Weighted clusters for the spin-1/2 Heisenberg model on a five-coordinated trigonal net, J = (1, 1, 1)

Spins 1/2 sit on an infinite five-coordinated trigonal net. Its 3D cell has six sites (A1 to A6), and A5(−1,0,0) is A5 shifted by (−1,0,0) cells. Each cell's 15 bonds form three symmetry classes:
class 1, J₁ = 1: A1–A5(−1,0,0), A2–A4(0,0,−1), A3–A6(−1,1,1) (making dimers)
class 2, J₂ = 1: A1–A3, A1–A4, A2–A5, A2–A6, A3–A4, A5–A6 (making triangles)
class 3, J₃ = 1: A1–A2, A1–A6(−1,1,0), A2–A3(0,−1,−1), A3–A5(−1,1,0), A4–A5, A4–A6(0,1,1) (making hexagons)
H = Σ J Sᵢ·Sⱼ counts each bond once, with ħ = 1. Bound the ground-state energy per site, e.

Bounds are rounded outwards (lower ones down, upper ones up). Unless stated otherwise, gaps and percentages come from the printed numbers.

Let c₁, c₂, c₃ be the means of ⟨S·S⟩ over each class. Then e = 0.5 c₁ + c₂ + c₃. Adding angular momenta shows c₁ + 2c₂ + 2c₃ ≥ −7/4 on a five-arm star (A1, A2, A3, A4, A5(−1,0,0), A6(−1,1,0)). Multiplying by 0.5 gives e ≥ −0.8750.

Any state bounds e from above. These repeat a unit along the given cell vectors, perhaps with commuting or disjoint gates on top, so that interval arithmetic can evaluate them on the infinite lattice.
optimized unit | repeated by | e ≤
18 unentangled spins | (1,0,0) (1,−1,1) (0,1,2) | −0.4033
18 spins with 45 commuting gates exp(−iθSᶻSᶻ), one a bond, in local axes | (1,0,0) (1,−1,1) (0,1,2) | −0.5489
one 16-site and one 2-site cluster | (1,0,0) (1,−1,1) (0,1,2) | −0.5016
one 12-site cluster joined by three 4-site gates | (1,0,0) (0,1,2) (0,1,0) | −0.5478

For Anderson's cluster bound, spread one cell's total couplings, 3 for c₁, 6 for c₂ and 6 for c₃, over the matching terms in a cluster, to make an operator W. Averaged over its symmetry copies, ⟨W⟩ = 6e in the ground state, so e ≥ λ/6 for its lowest eigenvalue λ. The weights can be tuned, and other terms added with weights that cancel over equivalent places, since neither changes that average. These are six of 50 clusters tried with tuned weights, each the best trade-off of bound and simplicity in its size range, except IV, picked as a weaker contrast:
I, A1 with four of its five neighbours and two further sites: A1, A3, A4, A2, A6(−1,1,0), A3(0,0,−1), A4(0,0,−1)
II, A1 with its five neighbours and three further sites: A1, A5(−1,0,0), A3, A4, A2, A6(−1,1,0), A3(0,0,−1), A4(0,0,−1), A1(0,0,−1)
III, a class-2 bond with its seven neighbours and two further sites: A1, A3, A4, A5(−1,0,0), A6(−1,1,1), A4(−1,0,0), A5(−1,1,0), A6(−1,1,0), A2(−1,1,0), A2, A2(0,1,1)
IV, a class-3 hexagon with six of its 18 neighbours: A1, A2, A3(0,−1,−1), A5(−1,0,−1), A4(−1,0,−1), A6(−1,1,0), A1(0,0,−1), A2(−1,0,0), A3(0,0,−1), A4(0,0,−1), A5(−1,0,0), A6(−1,0,0)
V, A1 with its five neighbours and seven further sites: A1, A5(−1,0,0), A3, A4, A2, A6(−1,1,0), A3(0,−1,−1), A4(−1,0,−1), A5(−1,0,−1), A2(−1,0,0), A6(−1,0,0), A5, A5(−1,1,0)
VI, a class-1 bond with its eight neighbours and six further sites: A1, A5(−1,0,0), A3, A4, A2(−1,0,0), A6(−1,0,0), A2(0,0,1), A3(0,−1,−1), A4(−1,0,−1), A6(−1,1,1), A1(0,0,1), A5(−1,0,−1), A2, A3(0,−1,0), A4(−1,0,0), A6(−1,1,0)

The table has certified lower bounds on e, with the number of free weights in brackets. The gap is from a row's best bound to the best trial state's energy, relative to that energy's magnitude, 0.5489.
cluster | sites | bonds by class | equal weights | tuned weights | added pair terms | added four-site terms | gap | seconds
I | 7 | 2+4+2 | −0.8953 | −0.8025 (2) | none free | none free | 46% | <0.1
II | 9 | 3+6+2 | −0.8894 | −0.7471 (4) | −0.6914 (7) | −0.6892 (10) | 26% | 0.2
III | 11 | 2+6+6 | −0.7901 | −0.7373 (5) | −0.6795 (12) | −0.6772 (40) | 23% | 0.8
IV | 12 | 6+6+6 | −0.7642 | none free | none free | none free | 39% | 0.1
V | 13 | 3+8+8 | −0.8107 | −0.7190 (8) | −0.6779 (24) | not run | 24% | 2
VI | 16 | 5+6+12 | −0.7537 | −0.6952 (4) | −0.6719 (13) | not run | 22% | 17
On VI, tuned weights close 29% of the gap from −0.7537 and added pair terms 11%. The 11 sites of III beat the 12 of IV by 0.087.

Number the sites of VI from 1 to 16. Each row's terms share its weight evenly.
for | terms | equal weight | mean in a ground state of that W | tuned weight
c₁ | 1–2 | 0.6 | −0.299 | 1.9
c₁ | 3–10, 4–7, 5–9, 6–8 | 2.4 | −0.121 | 1.1
c₂ | 1–3, 1–4, 2–5, 2–6 | 4 | −0.018 | 4.876
c₂ | 3–4, 5–6 | 2 | −0.694 | 1.124
c₃ | 1–13, 1–16, 2–14, 2–15 | 2 | −0.399 | 4.229
c₃ | 7–11, 8–12, 9–12, 10–11 | 2 | −0.422 | 0.572
c₃ | 7–14, 8–13, 9–16, 10–15 | 2 | −0.476 | 1.199
Equal weights let c₂ be −0.694 on 3–4 but −0.018 on the equivalent 1–3. Tuning gives these two terms the weights 0.56 and 1.2, and both means become −0.203 in a mixture of the tuned W's lowest states. For total Sᶻ = 0, 1, 2, 3, 4, W's lowest levels are −4.1709, −4.1709, −4.1709, −3.8809, −3.4708, and no other sector goes below the least of them. With these rounded weights, interval Cholesky factorization proves W ≥ −4.1709, so e ≥ −0.6952.

That optimum still tells apart operators that the lattice makes equivalent. Added terms equalize the sets (a), (b) and (c) in turn, each the best of up to four tried, using six of the nine further free weights.
set | added terms | mean just before its turn | weight
(a) | S·S on 1–8, 1–9, 2–7, 2–10 | 0.120 | −1.32
(a) | S·S on 7–10, 8–9 | 0.098 | −0.221
(a) | S·S on 11–14, 11–15, 12–13, 12–16 | 0.193 | 0.39
(a) | S·S on 13–16, 14–15 | 0.218 | 1.151
(b) | S·S on 1–14, 1–15, 2–13, 2–16 | 0.130 | 0.622
(b) | S·S on 3–11, 4–11, 5–12, 6–12 | 0.071 | −0.183
(b) | S·S on 3–15, 4–14, 5–16, 6–13 | 0.016 | −0.439
(c) | S·S on 1–12, 2–11 | −0.119 | 0.262
(c) | S·S on 7–15, 8–16, 9–13, 10–14 | −0.184 | −0.262
The seven earlier weights are now 2.346, 0.654, 4.901, 1.099, 5.33, 0.329, 0.341. With this rounding, W ≥ −4.0371, so e ≥ −0.6729, a gain of 0.0223. With unrounded weights, the three steps bring 71%, 21% and 8% of the gain. The table's −0.6719 comes from a separate certificate, with all 13 free weights tuned to seven decimals.

The best lower bound is the table's entry for VI with added pair terms, whose certificate isn't printed. So −0.6719 ≤ e ≤ −0.5489, which is 0.1456 to 0.2686 below the unentangled state's −0.4033. Diagonalizing 18 sites with periods (1,0,0) (1,−1,1) (0,1,2) gives an uncertified −0.6277.
uncertified mean | optimum of cluster VI | best trial state | difference × coefficient in e
c₁ | −0.2289 | −0.1595 | 0.0347
c₂ | −0.1941 | −0.1431 | 0.0510
c₃ | −0.3633 | −0.3261 | 0.0372
The last column adds up to 0.1229, which differs from cluster VI's gap of 0.1230 owing to rounding.

Retuning cluster V, without added terms, at other values of J₂ gives these bounds, beside its uncertified means:
J₂ | e ≥ | c₁ | c₂ | c₃
0.25 | −0.5848 | −0.36 | −0.12 | −0.37
0.5 | −0.6226 | −0.34 | −0.17 | −0.37
0.75 | −0.6689 | −0.33 | −0.19 | −0.36
1.25 | −0.7712 | −0.31 | −0.21 | −0.35
1.5 | −0.8250 | −0.30 | −0.22 | −0.35
2 | −0.9361 | −0.29 | −0.23 | −0.34
Used as a trial state at another J₂, the original ground state has energy e + (c₂)(J₂ − 1), which can't be below that row's bound. Since e ≤ −0.5489, J₂ = 2 gives c₂ ≥ (−0.9361 + 0.5489)/1 ≥ −0.388 and J₂ = 0.25 gives c₂ ≤ (−0.5848 + 0.5489)/(−0.75) ≤ 0.048.